Lower bounds from spin-reflection positivity for a 12-site piece of the triangular lattice in the attractive Hubbard model

The sites, with one orbital each, lie on a triangular grid:

   1   2   3
     4       5   6
       7   8   9
10  11      12

The 16 nearest-neighbour bonds are 1–2–3, 5–6, 7–8–9, 10–11, 1–4, 2–4, 3–5, 4–7, 5–8, 5–9, 6–9, 7–11, 8–12 and 9–12. The Hamiltonian is H = −Σ tᵢⱼhᵢⱼ + U Σ nᵢ↑nᵢ↓, where hᵢⱼ = Σσ (c†ᵢσ cⱼσ + h.c.) hops along a bond. The hopping tᵢⱼ is 2 on 5–9, and 1 on the other bonds, with U = −8.

E(N) is the lowest energy of this finite lattice model with N electrons. We certify E(14) and its even neighbours.

Bounds are rounded outwards (lower ones down, upper ones up), unless marked ≈. Differences and percentages come from the printed numbers.

Every multiplet of 14 electrons has a state with seven of each spin. Its amplitudes form a 792×792 matrix W, indexed by the up and down occupations a and b. H acts as L(W) = TW + WT + D∘W, where T is the one-body operator for seven spinless fermions, ∘ multiplies entries and D(a, b) = −8a·b. So D is minus a Gram matrix.

Replacing a Hermitian W by |W| can't raise that term and changes no other, so some lowest state has W₀ ⪰ 0 (Lieb). If W ≻ 0 and L(W) ⪰ eW, then E(14) tr(W₀W) = tr(W₀L(W)) ≥ e tr(W₀W). This matrix form of Barta's bound needs only 792×792 factorizations for 627,264 amplitudes. The one-electron levels are −3.679, −2.323, −1.585, −0.882, −0.314, −0.163, 0.739, 1, 1.194, 1.422, 2.049 and 2.542. W = 1 has L(W) = 2T − 56, so the lowest seven give e ≈ 2×(−8.207) − 56 = −72.414. The best determinant found gives −59.89331 and a converged Lanczos vector −61.36846. Errors below are measured from the latter, as shares of the correlation energy between the two, 1.47515.

The matrix exp(−βT) is a number-projected BCS state, and multiplying its entries by exp(−gD), a Gutzwiller factor, keeps it positive. With tr W² = 1 and δ = 10⁻⁷ added to the diagonal, the largest e and the Rayleigh quotient bracket E(14) (a dash is below −200):

β | g = 0 | g = 0.05 | g = 0.1 | g = 0.2 | g = 0.3
0.1 | [−67.0, −59.0] | [−68.6, −58.2] | [−69.7, −57.6] | [−71.2, −56.7] | [−72, −56.3]
0.2 | [−63.3, −60.39] | [−65.5, −59.7] | [−67.4, −58.8] | [−69.9, −57.4] | [−71.3, −56.6]
0.3 | [−81, −60.43] | [−63.3, −60.49] | [−65.5, −59.7] | [−68.8, −58.0] | [−70.7, −56.9]
0.5 | [−170, −58.9] | [−70.5, −60.72] | [−63.0, −60.69] | [−67.1, −58.9] | [−69.8, −57.4]
1 | [–, −55.1] | [−95, −59.1] | [−68.0, −60.83] | [−65.1, −59.9] | [−68.4, −58.1]
2 | [–, −52.3] | [−115, −57.1] | [−79, −59.8] | [−69.0, −60.1] | [−68.7, −58.4]

The best lower bound here, at β = 0.5 and g = 0.1, errs by 111%, and the best upper bound, at β = 1 and g = 0.1, by 37%. Lanczos vectors grown from W = 1 needn't be positive, so δ is tuned for their lower bounds.

steps | least eigenvalue of W | δ | E(14) ≥ | error | E(14) ≤ | error
4 | −0.006 | 0.03 | −63.88 | 170% | −60.608 | 52%
8 | −0.01 | 0.03 | −65.81 | 301% | −61.144 | 15%
12 | −0.006 | 0.1 | −67.42 | 410% | −61.286 | 5.6%
16 | −0.004 | 0.03 | −67.21 | 396% | −61.336 | 2.2%
24 | −0.001 | 0.01 | −65.64 | 290% | −61.3586 | 0.67%
32 | −6×10⁻⁴ | 0.003 | −64.34 | 201% | −61.3648 | 0.25%
48 | −2×10⁻⁵ | 3×10⁻⁴ | −62.75 | 94% | −61.36844 | 0.0014%

After 185 Lanczos steps, W's eigenvalues begin 0.511, 0.252, 0.242, 0.209 and 0.207. With δ = 10⁻⁹ it proves −61.36847 ≤ E(14) ≤ −61.36846, in 12 s. Other sectors go the same way.

N | size of W | free electrons | E(N) ≥ | E(N) ≤ | E(N) − E(N − 2)
8 | 495 | −16.938 | −37.5658 | −37.5657 | –
10 | 792 | −17.566 | −45.7637 | −45.7635 | [−8.1980, −8.1977]
12 | 924 | −17.892 | −53.7918 | −53.7917 | [−8.0283, −8.0280]
14 | 792 | −16.414 | −61.3685 | −61.3684 | [−7.5768, −7.5766]
16 | 495 | −14.414 | −68.8345 | −68.8343 | [−7.4661, −7.4658]
18 | 220 | −12.026 | −76.1554 | −76.1553 | [−7.3211, −7.3208]

So at N = 14 the next pair costs 0.1105 to 0.1110 more than the last, against 0.522 for free electrons.